The lowest ³S level of He, with all forces screened at κ = 0.2

Two electrons move in continuous space around a fixed nucleus of charge 2. In atomic units,
H = p₁²/2 + p₂²/2 − 2exp(−0.2r₁)/r₁ − 2exp(−0.2r₂)/r₂ + exp(−0.2r₁₂)/r₁₂.
The ³S sector has L = 0, even parity and antisymmetry in the positions of 1 and 2. Its continuum starts at E∞, the screened 1s energy of He⁺. Enclose its lowest level E₁, relative to the binding energy B₁ = E∞ − E₁, taking the bound on E₂ from a homotopy.

Bounds and the final range are rounded outwards (lower ends down, upper ends up), but Ritz values along the path to the nearest. Gaps, shortfalls and margins come from the printed numbers, unless stated otherwise.

The start. Dropping exp(−0.2r₁₂)/r₁₂ leaves H(0), two electrons in −2exp(−0.2r)/r. Counting nodes in interval arithmetic gives −1.6282321225 ≤ E∞ ≤ −1.6282321224. Every other orbital lies above −0.20, and twice that exceeds E∞, so below E∞ one electron stays in 1s. Screening raises a level by between 0 and 0.4:
orbital | Coulomb | screened ≥ | Coulomb + 0.4
2s | −0.500000 | −0.199714 | −0.100000
3s | −0.222222 | −0.012834 | 0.177778
There is no 4s level below −0.001.
Adding E∞, the lowest ³S levels of H(0) are at least −1.82795 (1s2s), −1.64107 (1s3s) and −1.62924 (all the rest).

The homotopy. H(t) = H(0) + t exp(−0.2r₁₂)/r₁₂ increases with t, so a lower bound on a level holds for all later t. Each step picks a t at which level j is still under the known bound ρ on level j + 1, and bounds level j by Temple's inequality, Eⱼ ≥ ⟨H⟩ − σ²/(ρ − ⟨H⟩), for a function of 75 terms with variance σ². It starts from H(0)'s level 3, and rounds each bound down:
t | known | ⟨H(t)⟩ | σ² | new
0.48 | E₃ ≥ −1.62924 | −1.629932 | 6.09e-7 | E₂ ≥ −1.63082
So the index falls from 3 to 2.

The lowest Ritz values along the path, in the homotopy's space of 75 terms, with – for those above E∞:
t | E₁ | E₂
0 | −1.82795 | −1.64106
0.25 | −1.77962 | −1.63393
0.5 | −1.73696 | −1.62970
0.75 | −1.70029 | –
1 | −1.67009 | –

Temple and Lehmann. Take the bound on E₂ as ρ = −1.63082. No level lies between E₁ and ρ, so (H − E₁)(H + 1.63082) ≥ 0. Any ψ with ⟨H⟩ < −1.63082 and variance σ² then gives E₁ ≥ ⟨H⟩ − σ²/(−1.63082 − ⟨H⟩). Temple's bound uses the lowest Rayleigh–Ritz function, and Lehmann's the function that maximizes the right-hand side, among
ψ = P(Ω) exp(−2r₁ − 0.65r₂) + P(Ω − 2) exp(−3r₁ − 3r₂) − (1 ↔ 2),
where each P(n) is any polynomial of degree n in r₁, r₂, r₁₂ (absent for n < 0). The table gives the Ritz upper bound, that function's variance, the two lower bounds, and the gap from Lehmann to Ritz.
Ω | terms | Ritz | σ² | Temple | Lehmann | gap/B₁ | seconds
0 | 1 | −1.524 | 0.503 | – | – | – | 0.01
1 | 4 | −1.666 | 0.00368 | −1.78 | −1.706 | 0.96 | 0.01
2 | 10 | −1.6693 | 0.00186 | −1.718 | −1.6781 | 0.21 | 0.02
3 | 21 | −1.67001 | 3.287e-4 | −1.6784 | −1.67056 | 0.013 | 0.07
4 | 38 | −1.67008 | 3.66e-5 | −1.67102 | −1.67020 | 0.0029 | 0.1
6 | 97 | −1.6700956 | 8.59e-7 | −1.670118 | −1.6700980 | 5.7e-5 | 1
8 | 199 | −1.670095754 | 1.42e-8 | −1.67009612 | −1.670095779 | 6.0e-7 | 8
Up to Ω = 0 the Ritz value exceeds −1.63082, so no lower bound is given. At Ω = 2, by the unrounded values, Lehmann gives up about 8.7e-4 in ⟨H⟩ to cut σ² from 0.00186 to 3.62e-4. Interval arithmetic certifies −1.670095779 ≤ E₁ ≤ −1.670095754, and the upper bound gives the scale B₁ ≈ 0.04186.

A certificate of 8 terms:
ψ = (r₂ + 0.93r₁ + 0.36r₁₂ + 1.2r₂² − 0.42r₁r₂ − 0.17r₂³ + 0.049r₁r₂r₁₂ + 0.019r₂⁴) exp(−2r₁ − 0.65r₂) − (1 ↔ 2)
has ⟨H⟩ ≈ −1.6694 and σ² ≈ 4.27e-4. Subtracting 4.27e-4/0.03858 gives E₁ ≥ −1.681, which is 0.26 B₁ short of the upper bound. Refitting without each term in turn, with unrounded coefficients, multiplies the shortfall by 1.8, 1.7, 3.1, 2.5, 1.7, 1.3, 1.8, 1.5.

What mattered for E₁. With the space at Ω = 6 restricted in one way at a time, the unrounded bounds lie this far from the unrounded Ritz value at Ω = 8, in units of B₁:
restriction | terms | Ritz above | Lehmann below
full space | 97 | 2.6e-6 | 5.2e-5
without exp(−3r₁ − 3r₂) | 84 | 4.3e-6 | 4.5e-4
no r₁₂ in P | 34 | 0.014 | 0.81
even powers of r₁₂ in P | 58 | 5.2e-4 | 0.14
P linear in r₁₂ | 59 | 1.7e-4 | 0.028
P quadratic in r₁₂ | 76 | 5.8e-6 | 0.0010

What the starting level buys:
start at t = 0 | steps in t | E₂ ≥ | margin over E₁'s upper bound, in B₁
E₂ ≥ −1.64107 | none | −1.64107 | 0.69
E₃ ≥ −1.62924 | 0.48 | −1.63082 | 0.94

What follows. One unit of energy is about 27.211 eV, and the approximate values come from the lower ends. The last 2 columns show how far each lower bound falls short of the best upper one, divided by that level's scale.
k | Bₖ | ≈ Bₖ in eV | H(0) | Lehmann
1 | 0.041863631 to 0.041863657 | 1.14 | 3.8 | 6.0e-7
Any second ³S level is bound by at most 0.0026.